Freezing one spin at a time: a lower bound for a pentagonal pyramid in the Hubbard model

The six sites have one orbital each, and the 10 bonds are 1–2–3–4–5–6, 1–5, 1–6, 2–6, 3–6 and 4–6. The Hamiltonian is H = −t Σ hᵢⱼ + U Σ nᵢ↑nᵢ↓, where hᵢⱼ = Σσ (c†ᵢσ cⱼσ + h.c.) hops along a bond. Here t = −1 and U = 1, so energies are in units of |t|.

We bound E₀, the lowest energy of this finite lattice model with six electrons, from below using only 6×6 matrices.

Bounds are rounded outwards (lower ones down, upper ones up), unless marked “about”. Gaps and percentages come from the printed numbers.

The one-electron levels are −1.618 (twice), −1.449, 0.618 (twice) and 3.449, so six free electrons close a shell below a gap of 2.067. Minimizing the one-body part and the interaction separately gives about −9.37. From above, the best determinant found gives −7.8258 and a Lanczos vector of spin 0 over 400 determinants gives E₀ ≤ −7.8991, a correlation energy of 0.0733.

Every multiplet has a state with three electrons of each spin. Write H = H↑ + H↓, where H↑ has the up spins' one-body terms and half of the interaction. The down electrons don't move in H↑ (a Falicov–Kimball model), so its minimum is found by freezing them on three sites, raising those by 0.5, and filling the lowest three levels. H↓ has the same minimum. There are 20 patterns, in 4 symmetry classes, and all were bounded in interval arithmetic in <0.01 s. A bond is cut if just one of its ends holds a frozen electron.

frozen on | equivalent patterns | bonds cut | moving electrons there | energy ≥
{1, 2, 4} | 5 | 7 | 1.21 | −4.0376
{1, 2, 3} | 5 | 5 | 1.24 | −4.0333
{1, 2, 6} | 5 | 5 | 1.45 | −3.9167
{1, 3, 6} | 5 | 7 | 1.47 | −3.9119

With {1, 2, 4} frozen, the filled levels are −1.500, −1.281 and −1.257, and the next is 0.781. No pattern cuts more than its seven bonds. Before rounding, the filled levels add up to the table's first energy, so E₀ ≥ 2×(−4.0376) = −8.0752. That closes 88% of the distance from −9.37 to the upper bound and leaves 240% of the correlation energy.

Nothing yet makes the frozen and the moving electrons share one density, as the two spins do at Sᶻ = 0 in any multiplet. Adding Σ wᵢ(nᵢ↑ − nᵢ↓) to H↑ and subtracting it from H↓ leaves H unchanged, and keeps the halves mirror images. A moving electron now pays wᵢ and a frozen one −wᵢ. The table gives mean densities per spin and site for the pattern above, each rounded on its own, and tuned values of w, with w₁ = 0.

equivalent sites | frozen | moving | trial state | w
1, 2, 3, 4, 5 | 3/5 | 0.45 | 0.46 | 0
6 | 0 | 0.73 | 0.68 | 0.11

lowest patterns now | bonds cut | filled levels' sum ≥ | Σw over the pattern | energy ≥
{1, 2, 4} | 7 | −3.9579 | 0 | −3.9579
{1, 2, 3} | 5 | −3.9540 | 0 | −3.9540
{1, 2, 6} | 5 | −3.8433 | 0.11 | −3.9533
{1, 3, 6} | 7 | −3.8379 | 0.11 | −3.9479

So E₀ ≥ 2×(−3.9579) = −7.9158, and the gap shrinks by 91%, to 23% of the correlation energy. For other U and electron numbers N the same steps give:

U | N | a lowest pattern at w = 0 | bonds cut | E₀ ≥ | with tuned w | E₀ ≤ (determinant)
−4 | 6 | {1, 3, 6} | 7 | −17.250 | −17.050 | −15.804
0.5 | 6 | {1, 2, 4} | 7 | −8.703 | −8.618 | −8.597
2 | 6 | {1, 2, 4} | 7 | −6.955 | −6.653 | −6.288
4 | 6 | {1, 2, 4} | 7 | −5.250 | −4.788 | −3.243
8 | 6 | {1, 2, 4} | 7 | −3.335 | −2.947 | −1.708
16 | 6 | {1, 2, 4} | 7 | −1.809 | −1.658 | −0.869
1 | 2 | {1} | 3 | −3.237 | −3.237 | −3.236
1 | 4 | {1, 6} | 6 | −6.142 | −6.044 | −5.857
1 | 8 | {1, 2, 4, 6} | 6 | −5.805 | −5.787 | −5.670
1 | 10 | {1, 2, 3, 4, 6} | 3 | −2.774 | −2.732 | −2.714